Positive kernels for the spin-1 chain with Ising couplings 1/r⁴, a transverse field, single-ion anisotropy and short-range Ising bonds

Each site n ∈ ℤ has a spin Sₙ of length 1 (ħ = 1), and

H = Σₙ Σᵣ J(r) SˣₙSˣₙ₊ᵣ + Σₙ [−1.5 Sᶻₙ + 0.5 (Sᶻₙ)² − 0.5 SˣₙSˣₙ₊₁],

with J(r) = 1/r⁴ for every r ≥ 1. Bound the ground-state energy per site, e, with no cut-off on the range.

Bounds are rounded outwards (lower ones down, upper ones up), and each term of a lower bound is rounded down. Gaps and percentages come from the printed numbers.

For a block of ℓ adjacent spins with total spin T, let Q(ℓ) = (Tˣ)² ≥ 0. Summed over positions, it holds each pair at distance r < ℓ with weight 2(ℓ − r), and each (Sˣₙ)² with weight ℓ. Since J = 1, 1/16, 1/81, 1/256, 1/625, 1/1296, … is convex, the numbers a(ℓ) = [J(ℓ − 1) − 2J(ℓ) + J(ℓ + 1)]/2 are positive: a(4) ≈ 0.00307, a(5) ≈ 0.000739, a(6) ≈ 0.000237, a(7) ≈ 0.0000914, …. Per site, the sum of a(ℓ)Q(ℓ) over ℓ ≥ 4 is ½G(0) (Sˣₙ)² + Σᵣ G(r) SˣₙSˣₙ₊ᵣ, where G equals J for r ≥ 3 and continues inwards along a straight line, G(2) = 431/20736, G(1) = 101/3456 and G(0) = 781/20736. G is called a positive kernel because this operator is nonnegative.

Taking that operator out of H leaves J − G = 3355/3456 at r = 1 and 865/20736 at r = 2, the short-range terms, and the self-energy −(781/41472) (Sˣₙ)². This is the sum of the translates of

K = (1627/6912) (Sˣ₁Sˣ₂ + Sˣ₂Sˣ₃) + (865/20736) Sˣ₁Sˣ₃ − (1/2) (Sᶻ₁ + Sᶻ₂ + Sᶻ₃) + (1/6) [(Sᶻ₁)² + (Sᶻ₂)² + (Sᶻ₃)²] − (781/124416) [(Sˣ₁)² + (Sˣ₂)² + (Sˣ₃)²],

and so at least K's lowest level per site. The sectors of K begin at −1.0525 for even parity of the number of steps down from all spins up and −0.873 for odd. So e ≥ −1.0525.

A matrix-product state of bond dimension 24, with blocks of over 49 spins bounded piecewise by Cauchy–Schwarz, gives e ≤ −1.03153. It has ⟨Q(4)⟩ = 1.45, ⟨Q(5)⟩ = 1.77, ⟨Q(6)⟩ = 2.09, ⟨Q(7)⟩ = 2.41 and ⟨Q(12)⟩ = 4.00. Its Σ a(ℓ)⟨Q(ℓ)⟩ over 4 ≤ ℓ ≤ 49 is 0.0068, which is 32% of the gap from −1.03153 down to −1.0525.

Using only blocks with ℓ ≥ 6 gives G(0), …, G(4) ≈ 0.00574, 0.00491, 0.00409, 0.00326, 0.00243, so J − G ≈ 0.9951, 0.0584, 0.0091, 0.0015. Sharing each remaining term unevenly among its copies on five spins gives

K = 0.1 Sˣ₁Sˣ₂ + 0.15 Sˣ₂Sˣ₃ + 0.1451 Sˣ₃Sˣ₄ + 0.1 Sˣ₄Sˣ₅ + 0.03 Sˣ₁Sˣ₃ + 0.0084 Sˣ₂Sˣ₄ + 0.02 Sˣ₃Sˣ₅ + 0.00455 Sˣ₁Sˣ₄ + 0.00455 Sˣ₂Sˣ₅ + 0.0015 Sˣ₁Sˣ₅ − 0.03 Sᶻ₁ − 0.56 Sᶻ₂ − 0.33 Sᶻ₃ − 0.55 Sᶻ₄ − 0.03 Sᶻ₅ + 0.03 (Sᶻ₁)² + 0.14 (Sᶻ₂)² + 0.16 (Sᶻ₃)² + 0.14 (Sᶻ₄)² + 0.03 (Sᶻ₅)² + 0.01 (Sˣ₁)² − 0.02 (Sˣ₂)² + 0.0171 (Sˣ₃)² − 0.02 (Sˣ₄)² + 0.01 (Sˣ₅)².

The sectors of K begin at −1.03322 for even parity and −1.03323 for odd. So e ≥ −1.0333 − 0.0002 (rounding of the couplings) = −1.0335.

Below, couplings that fit in a cluster are bounded by minimizing over density matrices with equal left and right marginals. The longer ones are each set to their least value, −J(r), or absorbed in a kernel that equals J at those distances. It is the straight line, or an optimized one that may hold any squares of weighted sums of 25 adjacent spins. A gap is the distance to −1.03153 as a fraction of that bound's depth below the infinite-temperature energy of 1/3.

spins | ΣJ beyond the cluster | bond by bond | gap | straight line | gap | optimized | gap | its time
3 | 0.020 | −1.052 | 1.5% | −1.04001 | 0.62% | −1.0372 | 0.42% | 0.08 s
4 | 0.0075 | −1.0407 | 0.67% | −1.0349 | 0.25% | −1.0342 | 0.20% | 0.1 s
5 | 0.0036 | −1.0353 | 0.28% | −1.0327 | 0.086% | −1.03218 | 0.048% | 2 s

Altogether −1.03218 ≤ e ≤ −1.03153. The lower bound comes from the table's optimized entry for five spins, by a separate certificate that is not printed. On five spins the optimized kernel leaves a gap of 0.00065, 5.8 times smaller than the 0.00377 from bounding far bonds one by one. The kernels there, and the uncertified means of SˣₙSˣₙ₊ᵣ, are:

r | J | straight-line G | optimized G | mean with the optimized G | in the trial state
0 | – | 0.0057 | 0.0031 | – | –
1 | 1.0 | 0.0049 | 0.0018 | −0.138 | −0.135
2 | 0.063 | 0.0041 | 0.0011 | 0.044 | 0.036
3 | 0.012 | 0.0033 | 0.0009 | −0.036 | −0.013
4 | 0.0039 | 0.0024 | 0.0012 | 0.082 | 0.004